From D towards DQG, one inequality at a time: HPNH with its H1–N–P–H2 dihedral at 150°, (6e, 5o)

The model geometry is planar Cs, with these bond lengths in Å: P–N 1.58; N–H1 1.03; P–H2 1.45. Angles: H1–N–P 109°, H2–P–N 99°. Dihedral: H1–N–P–H2 180°. From there the two halves turn rigidly about P–N, until the dihedral H1–N–P–H2 is 150°. H is the Coulomb Hamiltonian of 6 electrons in the 5 natural orbitals of a singlet CASSCF/def2-SVP solution, with 9 inner orbitals kept full. This finite model is defined by its integrals in double precision, and its lower bounds say nothing about the continuum.

Orbitals (main atomic weights):
1: on P; P 3s 72%, P 3p 19%
2: σ(P–N); N 2p 60%, P 3p 35%
3: π(P–N); N 2p 56%, P 3p 42%
4: π*(P–N); P 3p 56%, N 2p 42%
5: σ*(P–N); P 3p 48%, N 2p 24%

The determinant Φ with occupations |22200⟩ lies at −396.1327 hartree. E is H's lowest singlet eigenvalue, in millihartree (mEh) from there, and −E will be called the correlation energy. Starting from the D lower bound, how much does each short violated inequality of type Q or G buy?

Energy bounds are rounded outwards (lower ones down, upper ones up). The gaps and percentages that follow come from the printed numbers.

⟨H⟩ is linear in the one- and two-electron density matrices (the moments), so its minimum under conditions that every state obeys is a lower bound, here certified in interval arithmetic. The minimizing moments are called the optimum. With annihilators a, occupations n = a†a and their total N, ⟨B†B⟩ ≥ 0 for any linear combination B of monomials aa (D), a†a† (Q) or a†a (G). The moments are spin-invariant, and obey the sum rules ⟨X(N − 6)⟩ = ⟨XS_z⟩ = 0 for X = 1 or a†a.

Full CI (50 singlet functions) gives a state Ψ with the leading weights |22200⟩ 0.935, |22020⟩ 0.042, |21111⟩ 0.014, |20202⟩ 0.0051, |02220⟩ 0.0013, |12111⟩ 0.00089 and occupations 1.995, 1.974, 1.899, 0.104, 0.028. Ψ proves E ≤ −71.43 and is numerically exact, so a lower bound's gap to that is its own slack. D gives E ≥ −2109.9, a gap of 2854% of the correlation energy, and DQG gives E ≥ −74.69 (4.6%, in 0.06 s). Each step below finds a few monomials that expose a violation in the last optimum, imposes the condition on all their combinations (a small block of its matrix), and minimizes again. Progress is given as a share of the way from D to DQG. Moments are uncertified, and those of the D optimum include the occupations 2.888, 2.745, 0.026, 0.011, 0.331.

Step 1. The optimum violates G on orbitals 1 [on P] and 2 [σ(P–N)]. For B = a†₁↑a₂↓, B†B = (1−n₁↑)n₂↓ = n₂↓ − n₁↑n₂↓ has the mean 0.002 in Ψ, but −1.830 in that optimum. Then E ≥ −1526.5, up by 583.4, and 29% of the way.

Step 2. The optimum violates G on orbitals 1 [on P] and 2 [σ(P–N)]. Take B₁ = a†₁↑a₂↑ and B₂ = a†₂↓a₁↓.
rounded mean of | Ψ | after step 1
B₁†B₁ = (1−n₁↑)n₂↑ = n₂↑ − n₁↑n₂↑ | 0.002 | −0.389
B₂†B₂ = n₁↓(1−n₂↓) = n₁↓ − n₁↓n₂↓ | 0.013 | −0.457
B₁†B₂ = a†₂↑a₁↑a†₂↓a₁↓ = a†₂↑a†₂↓a₁↓a₁↑ | 0.002 | −1.129
The last column's −0.457 for B₂ is already impossible, and the cross term makes it worse. For B = B₁ + B₂, ⟨B†B⟩ = −0.389 − 0.457 − 2×1.129 = −3.104, against 0.019 in Ψ. Then E ≥ −1486.4, up by 40.1, and 31% of the way.

Step 3. The optimum violates Q on orbital 1 [on P]. For B = a†₁↑a†₁↓, B†B = (1−n₁↑)(1−n₁↓) = 1 − n₁↑ − n₁↓ + n₁↑n₁↓ has the mean 0.002 in Ψ, but −1.208 in that optimum. Then E ≥ −1384.3, up by 102.1, and 36% of the way.

Step 4. The optimum violates G on orbitals 1 [on P], 2 [σ(P–N)] and 3 [π(P–N)]. Take B₁ = a†₁↑a₂↓ and B₂ = a†₃↑a₂↓.
rounded mean of | Ψ | after step 3
B₁†B₁ = (1−n₁↑)n₂↓ = n₂↓ − n₁↑n₂↓ | 0.002 | 0.000
B₂†B₂ = n₂↓(1−n₃↑) = n₂↓ − n₂↓n₃↑ | 0.045 | −0.242
B₁†B₂ = −n₂↓a†₃↑a₁↑ | 0.000 | 0.925
The last column's −0.242 for B₂ is already impossible, and the cross term makes it worse. For B = B₁ − B₂, ⟨B†B⟩ = 0.000 − 0.242 − 2×0.925 = −2.092, against 0.047 in Ψ. Then E ≥ −1343.6, up by 40.7, and 38% of the way.

Step 5. The optimum violates G on orbitals 1 [on P] and 2 [σ(P–N)]. Take B₁ = a†₁↑a₁↓ and B₂ = a†₂↑a₁↓.
rounded mean of | Ψ | after step 4
B₁†B₁ = (1−n₁↑)n₁↓ = n₁↓ − n₁↑n₁↓ | 0.001 | 0.054
B₂†B₂ = n₁↓(1−n₂↑) = n₁↓ − n₁↓n₂↑ | 0.013 | −0.001
B₁†B₂ = −n₁↓a†₂↑a₁↑ | 0.000 | 0.668
The last column's −0.001 for B₂ is already impossible, and the cross term makes it worse. For B = B₁ − B₂, ⟨B†B⟩ = 0.054 − 0.001 − 2×0.668 = −1.283, against 0.014 in Ψ. Then E ≥ −1184.0, up by 159.6, and 45% of the way.

Step 6. The optimum violates G on orbitals 2 [σ(P–N)], 3 [π(P–N)] and 4 [π*(P–N)]. Take B₁ = a†₃↑a₂↓ and B₂ = a†₄↑a₂↓.
rounded mean of | Ψ | after step 5
B₁†B₁ = n₂↓(1−n₃↑) = n₂↓ − n₂↓n₃↑ | 0.045 | 0.059
B₂†B₂ = n₂↓(1−n₄↑) = n₂↓ − n₂↓n₄↑ | 0.941 | −0.041
B₁†B₂ = −n₂↓a†₄↑a₃↑ | 0.000 | −0.839
The last column's −0.041 for B₂ is already impossible, and the cross term makes it worse. For B = B₁ + B₂, ⟨B†B⟩ = 0.059 − 0.041 − 2×0.839 = −1.660, against 0.986 in Ψ. Then E ≥ −1115.4, up by 68.6, and 49% of the way.

Step 7. The optimum violates G on orbitals 1 [on P] and 3 [π(P–N)]. Take B₁ = a†₃↓a₁↓ and B₂ = a†₁↑a₃↑.
rounded mean of | Ψ | after step 6
B₁†B₁ = n₁↓(1−n₃↓) = n₁↓ − n₁↓n₃↓ | 0.050 | 0.011
B₂†B₂ = (1−n₁↑)n₃↑ = n₃↑ − n₁↑n₃↑ | 0.002 | −0.026
B₁†B₂ = a†₁↓a₃↓a†₁↑a₃↑ = a†₁↑a†₁↓a₃↓a₃↑ | 0.008 | −0.532
The last column's −0.026 for B₂ is already impossible, and the cross term makes it worse. For B = B₁ + B₂, ⟨B†B⟩ = 0.011 − 0.026 − 2×0.532 = −1.079, against 0.068 in Ψ. Then E ≥ −1103.3, up by 12.1, and 49% of the way.

Step 8. The optimum violates G on orbitals 1 [on P], 3 [π(P–N)] and 4 [π*(P–N)]. Take B₁ = a†₁↑a₃↓ and B₂ = a†₁↑a₄↓.
rounded mean of | Ψ | after step 7
B₁†B₁ = (1−n₁↑)n₃↓ = n₃↓ − n₁↑n₃↓ | 0.002 | 0.018
B₂†B₂ = (1−n₁↑)n₄↓ = n₄↓ − n₁↑n₄↓ | 0.002 | −0.070
B₁†B₂ = (1 − n₁↑)a†₃↓a₄↓ | 0.000 | 0.483
The last column's −0.070 for B₂ is already impossible, and the cross term makes it worse. For B = B₁ − B₂, ⟨B†B⟩ = 0.018 − 0.070 − 2×0.483 = −1.018, against 0.004 in Ψ. Then E ≥ −992.1, up by 111.2, and 55% of the way.

Step 9. The optimum violates G on orbitals 2 [σ(P–N)] and 3 [π(P–N)]. Take B₁ = a†₂↑a₃↑ and B₂ = a†₃↓a₂↓.
rounded mean of | Ψ | after step 8
B₁†B₁ = (1−n₂↑)n₃↑ = n₃↑ − n₂↑n₃↑ | 0.010 | 0.079
B₂†B₂ = n₂↓(1−n₃↓) = n₂↓ − n₂↓n₃↓ | 0.047 | 0.078
B₁†B₂ = a†₃↑a₂↑a†₃↓a₂↓ = a†₃↑a†₃↓a₂↓a₂↑ | 0.004 | −0.476
In the last column the cross term's size exceeds the Cauchy–Schwarz limit √(0.079×0.078) = 0.078. For B = B₁ + B₂, ⟨B†B⟩ = 0.079 + 0.078 − 2×0.476 = −0.795, against 0.065 in Ψ. Then E ≥ −989.3, up by 2.8, and 55% of the way.

Step 10. The optimum violates G on orbital 3 [π(P–N)]. For B = a†₃↑a₃↓, B†B = (1−n₃↑)n₃↓ = n₃↓ − n₃↑n₃↓ has the mean 0.007 in Ψ, but −0.321 in that optimum. Then E ≥ −981.0, up by 8.3, and 55% of the way.

Some later steps, taken in the same way:
step | type | the block's lowest eigenvalue | E ≥ | of the way | gap over −E
15 | Q | −0.42 | −910.3 | 59% | 1174%
20 | Q | −0.32 | −775.6 | 66% | 986%
30 | G | −0.29 | −554.5 | 76% | 676%
40 | G | −0.21 | −415.9 | 83% | 482%

At step 10, withdrawing the block of step 1, 2, 3, 4, 5, 6, 7, 8, 9 or 10 would cost under 0.1, 51.1, 36.5, 0.4, 218.6, 20.3, 2.2, 114.2, 2.6 or 8.3 mEh. After step 40, the whole matrices still have an eigenvalue of −0.56 in Q and −1.2 in G.